BeHe₃⁹⁺ as a regular tetrahedron: a two-sided bound from Temple's inequality, with the next level bounded by Sturmians

An electron moves around these fixed nuclei, with positions (x, y, z) in bohr:
  1: charge 4 at (0.109, 0, 0.077)
  2: charge 2 at (−0.191, 0.3, −0.347)
  3: charge 2 at (−0.191, −0.3, −0.347)
  4: charge 2 at (−0.491, 0, 0.077)
E is the ground-state energy. In atomic units, without the constant repulsion between the nuclei, H = −∇²/2 + V, where V is the sum over the nuclei of −(charge)/(distance from the nucleus). Write Δ for ∇².
A variational calculation with many Gaussians gives E ≈ −18.877 (computed). It guides the search, but the proof does not rely on it. The task is to bound E from both sides, without a basis set. Proved bounds are rounded outwards at each step, and the window comes from the printed bounds.

Let E₁ be the next level among states that are even in y, as the lowest one is. On these states (H − E)(H − E₁) ≥ 0, as no level lies between. For a trial state with mean ⟨H⟩ < E₁ and variance σ² = ⟨H²⟩ − ⟨H⟩², that gives
  ⟨H⟩ − σ²/(E₁ − ⟨H⟩) ≤ E ≤ ⟨H⟩ (Temple's inequality).
E₁ may be replaced by a proved lower bound that is still above ⟨H⟩, but not by a variational estimate, which is too high. So first bound E₁ from below.

Let T = (k² − ∇²)/2. By the Birman–Schwinger principle, H has as many levels below −k²/2 as −kT⁻¹V has eigenvalues above k. For one nucleus of charge Z, that operator's eigenvalues are Z/n, and its eigenfunctions are the Sturmians of shell n, which are hydrogen-like orbitals that all have the exponent k. Keep the shells n ≤ N on each nucleus, and raise its other eigenvalues to Z/(N + 1). In the inner product ⟨f|T|g⟩, that gives
  −kT⁻¹V ≤ C + F,
where the number C is the sum of Z/(N + 1) over the nuclei, and F is the sum of Z(1/n − 1/(N + 1)) times the projection on each shell that is kept. F has finite rank, so its eigenvalues are those of a small matrix of the Sturmians' overlaps. These are polynomials times exponentials, such as (1 + kR) exp(−kR) for two 1s Sturmians a distance R apart. If C plus F's second largest eigenvalue on these states is at most k, then E₁ ≥ −k²/2. Each step tries one more shell on each group of nuclei, up to N = 3, and keeps the best if it gains enough. Here are the smallest such k, rounded up, as shells are added, where N is listed for the groups of nuclei {1} and {2, 3, 4}:
  N | size of the matrix | C | k | F's two largest eigenvalues | −k²/2, rounded down
  1, 1 | 3 | 5.000 | 6.14 | 2.097, 1.139 | −18.9
  2, 1 | 6 | 4.333 | 5.81 | 2.776, 1.471 | −16.9
  1, 2 | 10 | 4.000 | 5.51 | 2.640, 1.502 | −15.2 (kept)
  2, 2 | 13 | 3.333 | 5.24 | 3.351, 1.906 | −13.8 (kept)
  1, 3 | 25 | 3.500 | 5.32 | 3.140, 1.815 | −14.2
  3, 2 | 19 | 3.000 | 5.22 | 3.687, 2.214 | −13.7
  2, 3 | 28 | 2.833 | 5.05 | 3.867, 2.208 | −12.8 (kept)
One more step, not shown, raises the bound by less than 5% of its distance from the computed E, so it is not kept. At k = 5.05, the condition was verified in interval arithmetic, which proves E₁ ≥ −12.8.

Terms that are alike share a coefficient, and are written as sums:
  Σ is over all the nuclei
  Σ_A is over nucleus 1
  Σ_B is over nuclei 2, 3 and 4
  Σ_K is over the pairs (1, 2), (1, 3) and (1, 4), 0.60 apart
  Σ_L is over the pairs (2, 3), (2, 4) and (3, 4), 0.60 apart
  Σ_T is over the triples (1, 2, 3), (1, 2, 4) and (1, 3, 4)
  Σ_U is over the triple (2, 3, 4)
Inside a sum, a, b and d are the electron's distances from the first, second and third nucleus. So |∇a| = 1 and Δa = 2/a, and c = ∇a·∇b is the cosine of the angle between the directions to the two nuclei. Also r² = x² + y² + z².

Now take ψ = P, with P a combination of Slater-like functions, so that Hψ = VP − ΔP/2. The variance is the mean square of Hψ/ψ − ⟨H⟩, the deviation of the local energy. The tables of regions show where that is large, but do not steer the search. Each round scans a fixed list of functions, with exponents and constants sized from the variational calculation, skipping any that are nearly combinations of those in use. Of the candidates that do not raise ⟨H⟩ too far, it keeps the one that gives the least σ². The others shown are sampled afterwards, favouring a low σ² or ⟨H⟩ but leaving out near-ties with the one kept. These rounds are only computed, and the last state is then treated rigorously.

Using the computed E, draw an exponent at random near 0.9√(−2E), and round it. Start with equal orbitals on all the nuclei, P = Σ(exp(−5.7a)).
Then ⟨H⟩ ≈ −16.2 and σ² ≈ 200. Temple's correction is about 200/3.4 ≈ 59.

Round 1. The variance comes from these regions:
  region | probability | share of σ² | mean deviation there
  within 0.2 of nucleus 1 | 8% | 3% | −2
  within 0.2 of nucleus 2, 3 or 4 | 25% | 85% | 13
  in between | 62% | 12% | −5
  over 0.5 from every nucleus | 5% | under 0.5% | −3.8
Some of the candidates have these Laplacians:
  f = Σ_L(ab exp(−2.85a − 2.85b)), Δf = Σ_L((2a/b + 2b/a − 5.7a(2 + c) − 5.7b(2 + c) + 2c + 16.245ab(1 + c)) exp(−2.85a − 2.85b)).
  f = Σ_B(exp(−5.7a)/(0.3 + a)), Δf = Σ_B((−11.4/(a(0.3 + a)) + 32.49/(0.3 + a) − 2/(a(0.3 + a)²) + 11.4/(0.3 + a)² + 2/(0.3 + a)³) exp(−5.7a)).
  f = Σ_K((b − a) exp(−5.7b)), Δf = Σ_K((−2/a + 2/b − 11.4(b − a)/b + 11.4(c − 1) + 32.49(b − a)) exp(−5.7b)).
  f = Σ_K(exp(−2.85a − 2.85b)), Δf = Σ_K((−5.7/a − 5.7/b + 16.245(1 + c)) exp(−2.85a − 2.85b)).
  f = Σ_L((a − b)² exp(−2.85a − 2.85b)), Δf = Σ_L((4(a − b)/a − 5.7(a − b)²/a − 4(a − b)/b − 5.7(a − b)²/b + 4(1 − c) + 16.245(1 + c)(a − b)²) exp(−2.85a − 2.85b)).
With the coefficients that minimize σ² for each of the 83 candidates, the results include:
  function | its coefficient | ⟨H⟩ | σ²
  Σ_L(ab exp(−2.85a − 2.85b)) | 11 | −16.69 | 18.0
  Σ_U((a + b + d) exp(−1.9a − 1.9b − 1.9d)) | 20 | −16.74 | 15.2
  Σ_B(exp(−5.7a)/(0.3 + a)) | −0.18 | −17.83 | 38.7
  Σ_K((b − a) exp(−5.7b)) | 1.2 | −18.63 | 16.7
  Σ_K(exp(−2.85a − 2.85b)) | 22 | −18.56 | 11.2
  Σ_T(exp(−1.9a − 1.9b − 1.9d)) | 12 | −18.03 | 14.7
  Σ_L((a − b)² exp(−2.85a − 2.85b)) | −5.6 | −18.28 | 24.8
Keep Σ_K(exp(−2.85a − 2.85b)). Rounded, P = Σ(exp(−5.7a)) + 20 Σ_K(exp(−2.85a − 2.85b)).
Then ⟨H⟩ ≈ −18.6 and σ² ≈ 11. Temple's correction is about 11/5.8 ≈ 1.9.

Round 2. The variance comes from these regions:
  region | probability | share of σ² | mean deviation there
  within 0.2 of nucleus 1 | 12% | 57% | −4
  within 0.2 of nucleus 2, 3 or 4 | 12% | 23% | 2.8
  in between | 70% | 20% | 0.3
  over 0.5 from every nucleus | 6% | under 0.5% | −0.6
Some of the candidates have these Laplacians:
  f = Σ_B(a³ exp(−5.7a)), Δf = Σ_B((12a − 45.6a² + 32.49a³) exp(−5.7a)).
  f = Σ_B(a² exp(−5.7a)), Δf = Σ_B((6 − 34.2a + 32.49a²) exp(−5.7a)).
  f = Σ_K(exp(−5.7b)/(1 + a)), Δf = Σ_K((−11.4/(b(1 + a)) + 32.49/(1 + a) − 2/(a(1 + a)²) + 11.4c/(1 + a)² + 2/(1 + a)³) exp(−5.7b)).
  f = Σ_K(b exp(−5.7a)), Δf = Σ_K((2/b − 11.4b/a + 32.49b − 11.4c) exp(−5.7a)).
  f = Σ_B(exp(−5.7a)/(1 + a)), Δf = Σ_B((−11.4/(a(1 + a)) + 32.49/(1 + a) − 2/(a(1 + a)²) + 11.4/(1 + a)² + 2/(1 + a)³) exp(−5.7a)).
With the coefficients that minimize σ² for each of the 82 candidates, the results include:
  function | its coefficient | ⟨H⟩ | σ²
  Σ_B(a³ exp(−5.7a)) | 9.4 | −18.551 | 10.6
  Σ_B(a² exp(−5.7a)) | 8.9 | −18.491 | 9.56
  Σ_K(exp(−5.7b)/(1 + a)) | −1.6 | −18.843 | 1.11
  Σ_K(b exp(−5.7a)) | 49 | −18.835 | 1.08
  Σ_B(exp(−5.7a)/(1 + a)) | −0.83 | −18.798 | 1.73
Keep Σ_K(b exp(−5.7a)). Rounded, P = Σ(exp(−5.7a)) + 200 Σ_K(exp(−2.85a − 2.85b)) + 50 Σ_K(b exp(−5.7a)).
Then ⟨H⟩ ≈ −18.83 and σ² ≈ 1.1. Temple's correction is about 1.1/6.0 ≈ 0.18.

Round 3. The variance comes from these regions:
  region | probability | share of σ² | mean deviation there
  within 0.2 of nucleus 1 | 18% | 19% | −0.5
  within 0.2 of nucleus 2, 3 or 4 | 8% | 25% | 0.4
  in between | 67% | 52% | within ±0.05
  over 0.5 from every nucleus | 7% | 4% | 0.5
Some of the candidates have these Laplacians:
  f = Σ_K(exp(−1.14a − 4.56b)), Δf = Σ_K((−2.28/a − 9.12/b + 1.2996(17 + 8c)) exp(−1.14a − 4.56b)).
  f = Σ_L((a² − b²) exp(−10a) + (b² − a²) exp(−10b)), Δf = Σ_L((−60a + 20b²/a + 100a² − 100b² + 40bc) exp(−10a) + (20a²/b − 60b − 100a² + 40ac + 100b²) exp(−10b)).
  f = Σ_K(a² exp(−5.7b)), Δf = Σ_K((6 − 11.4a²/b + 32.49a² − 22.8ac) exp(−5.7b)).
  f = Σ_K(exp(−5.7b)/(0.3 + a)), Δf = Σ_K((−11.4/(b(0.3 + a)) + 32.49/(0.3 + a) − 2/(a(0.3 + a)²) + 11.4c/(0.3 + a)² + 2/(0.3 + a)³) exp(−5.7b)).
  f = Σ_K((b² − a²) exp(−10b)), Δf = Σ_K((20a²/b − 60b − 100a² + 40ac + 100b²) exp(−10b)).
With the coefficients that minimize σ² for each of the 81 candidates, the results include:
  function | its coefficient | ⟨H⟩ | σ²
  Σ_L((a − b)² exp(−2.85a − 2.85b)) | −5.9 | −18.862 | 0.681
  Σ_K(exp(−1.14a − 4.56b)) | −2.6 | −18.828 | 0.926
  Σ_L((a² − b²) exp(−10a) + (b² − a²) exp(−10b)) | 0.72 | −18.845 | 1.03
  Σ_K(a² exp(−5.7b)) | −3.1 | −18.846 | 0.817
  Σ_K(exp(−5.7b)/(0.3 + a)) | −0.90 | −18.858 | 0.466
  Σ_K((b² − a²) exp(−10b)) | no gain (meaning under about 1%)
Keep Σ_K(exp(−5.7b)/(0.3 + a)). Rounded, P = Σ(exp(−5.7a)) + 5.2 Σ_K(exp(−2.85a − 2.85b)) + 0.7 Σ_K(b exp(−5.7a)) − 0.9 Σ_K(exp(−5.7b)/(0.3 + a)).
Then ⟨H⟩ ≈ −18.858 and σ² ≈ 0.47. Temple's correction is about 0.47/6.1 ≈ 0.077.

Round 4. The variance comes from these regions:
  region | probability | share of σ² | mean deviation there
  within 0.2 of nucleus 1 | 18% | 12% | −0.3
  within 0.2 of nucleus 2, 3 or 4 | 8% | 18% | −0.1
  in between | 67% | 65% | 0.1
  over 0.5 from every nucleus | 7% | 5% | 0.5
Some of the candidates have these Laplacians:
  f = Σ_L(exp(−5.7a − 2.85b) + exp(−2.85a − 5.7b)), Δf = Σ_L((−11.4/a − 5.7/b + 8.1225(5 + 4c)) exp(−5.7a − 2.85b) + (−5.7/a − 11.4/b + 8.1225(5 + 4c)) exp(−2.85a − 5.7b)).
  f = Σ_L(exp(−2.85a − 2.85b)), Δf = Σ_L((−5.7/a − 5.7/b + 16.245(1 + c)) exp(−2.85a − 2.85b)).
  f = Σ_K(a exp(−5.7b)), Δf = Σ_K((2/a − 11.4a/b + 32.49a − 11.4c) exp(−5.7b)).
  f = Σ_K(exp(−5a − 5b)), Δf = Σ_K((−10/a − 10/b + 50 + 50c) exp(−5a − 5b)).
  f = Σ_L(b exp(−5.7a) + a exp(−5.7b)), Δf = Σ_L((2/b − 11.4b/a + 32.49b − 11.4c) exp(−5.7a) + (2/a − 11.4a/b + 32.49a − 11.4c) exp(−5.7b)).
With the coefficients that minimize σ² for each of the 80 candidates, the results include:
  function | its coefficient | ⟨H⟩ | σ²
  Σ_L(exp(−5.7a − 2.85b) + exp(−2.85a − 5.7b)) | 0.62 | −18.8716 | 0.175
  Σ_L(exp(−2.85a − 2.85b)) | 0.57 | −18.8654 | 0.275
  Σ_K(a exp(−5.7b)) | −0.20 | −18.8594 | 0.447
  Σ_K(exp(−5a − 5b)) | no gain
  Σ_L(b exp(−5.7a) + a exp(−5.7b)) | −0.20 | −18.8711 | 0.224
Keep Σ_L(exp(−5.7a − 2.85b) + exp(−2.85a − 5.7b)). Rounded, P = Σ(exp(−5.7a)) + 4.7 Σ_K(exp(−2.85a − 2.85b)) + 0.56 Σ_K(b exp(−5.7a)) − 1.1 Σ_K(exp(−5.7b)/(0.3 + a)) + 0.617 Σ_L(exp(−5.7a − 2.85b) + exp(−2.85a − 5.7b)).
Then ⟨H⟩ ≈ −18.871 and σ² ≈ 0.18. Temple's correction is about 0.18/6.1 ≈ 0.030.

Round 5. The variance comes from these regions:
  region | probability | share of σ² | mean deviation there
  within 0.2 of nucleus 1 | 17% | 29% | −0.4
  within 0.2 of nucleus 2, 3 or 4 | 8% | 20% | 0.2
  in between | 68% | 40% | 0.05
  over 0.5 from every nucleus | 7% | 11% | 0.4
Some of the candidates have these Laplacians:
  f = Σ_A(a² exp(−5.7a)), Δf = Σ_A((6 − 34.2a + 32.49a²) exp(−5.7a)).
  f = Σ_L(exp(−2.85a − 2.85b)/(a + b)), Δf = Σ_L((−5.7/(a(a + b)) − 5.7/(b(a + b)) + 16.245(1 + c)/(a + b) − 2/(a(a + b)²) − 2/(b(a + b)²) + 11.4(1 + c)/(a + b)² + 4(1 + c)/(a + b)³) exp(−2.85a − 2.85b)).
  f = Σ_B(a exp(−15a)), Δf = Σ_B((2/a − 60 + 225a) exp(−15a)).
  f = Σ_K((a − b)² exp(−2.85a − 2.85b)), Δf = Σ_K((4(a − b)/a − 5.7(a − b)²/a − 4(a − b)/b − 5.7(a − b)²/b + 4(1 − c) + 16.245(1 + c)(a − b)²) exp(−2.85a − 2.85b)).
With the coefficients that minimize σ² for each of the 79 candidates, the results include:
  function | its coefficient | ⟨H⟩ | σ²
  Σ_A(a² exp(−5.7a)) | −1.3 | −18.8739 | 0.129
  Σ_L((a − b)² exp(−2.85a − 2.85b)) | −1.1 | −18.8725 | 0.147
  Σ_L(exp(−2.85a − 2.85b)/(a + b)) | no gain
  Σ_B(a exp(−15a)) | no gain
  Σ_K((a − b)² exp(−2.85a − 2.85b)) | 2.3 | −18.8734 | 0.120
Keep Σ_K((a − b)² exp(−2.85a − 2.85b)). Rounded, P = Σ(exp(−5.7a)) + 6.3 Σ_K(exp(−2.85a − 2.85b)) + 0.58 Σ_K(b exp(−5.7a)) − 1.36 Σ_K(exp(−5.7b)/(0.3 + a)) + 0.8 Σ_L(exp(−5.7a − 2.85b) + exp(−2.85a − 5.7b)) + 2.3 Σ_K((a − b)² exp(−2.85a − 2.85b)).
Then ⟨H⟩ ≈ −18.874 and σ² ≈ 0.12. Temple's correction is about 0.12/6.1 ≈ 0.020.
One more round still finds a gain, but only five rounds were planned, so stop here.

For the last state kept, integration with interval arithmetic on boxes, with separate bounds at the nuclei and far away, gives −18.8753 ≤ ⟨H⟩ ≤ −18.8718 and σ² ≤ 0.123. Temple's correction is at most 0.123/6.07 ≤ 0.0203, which proves −18.8956 ≤ E ≤ −18.8718, a window of 0.024.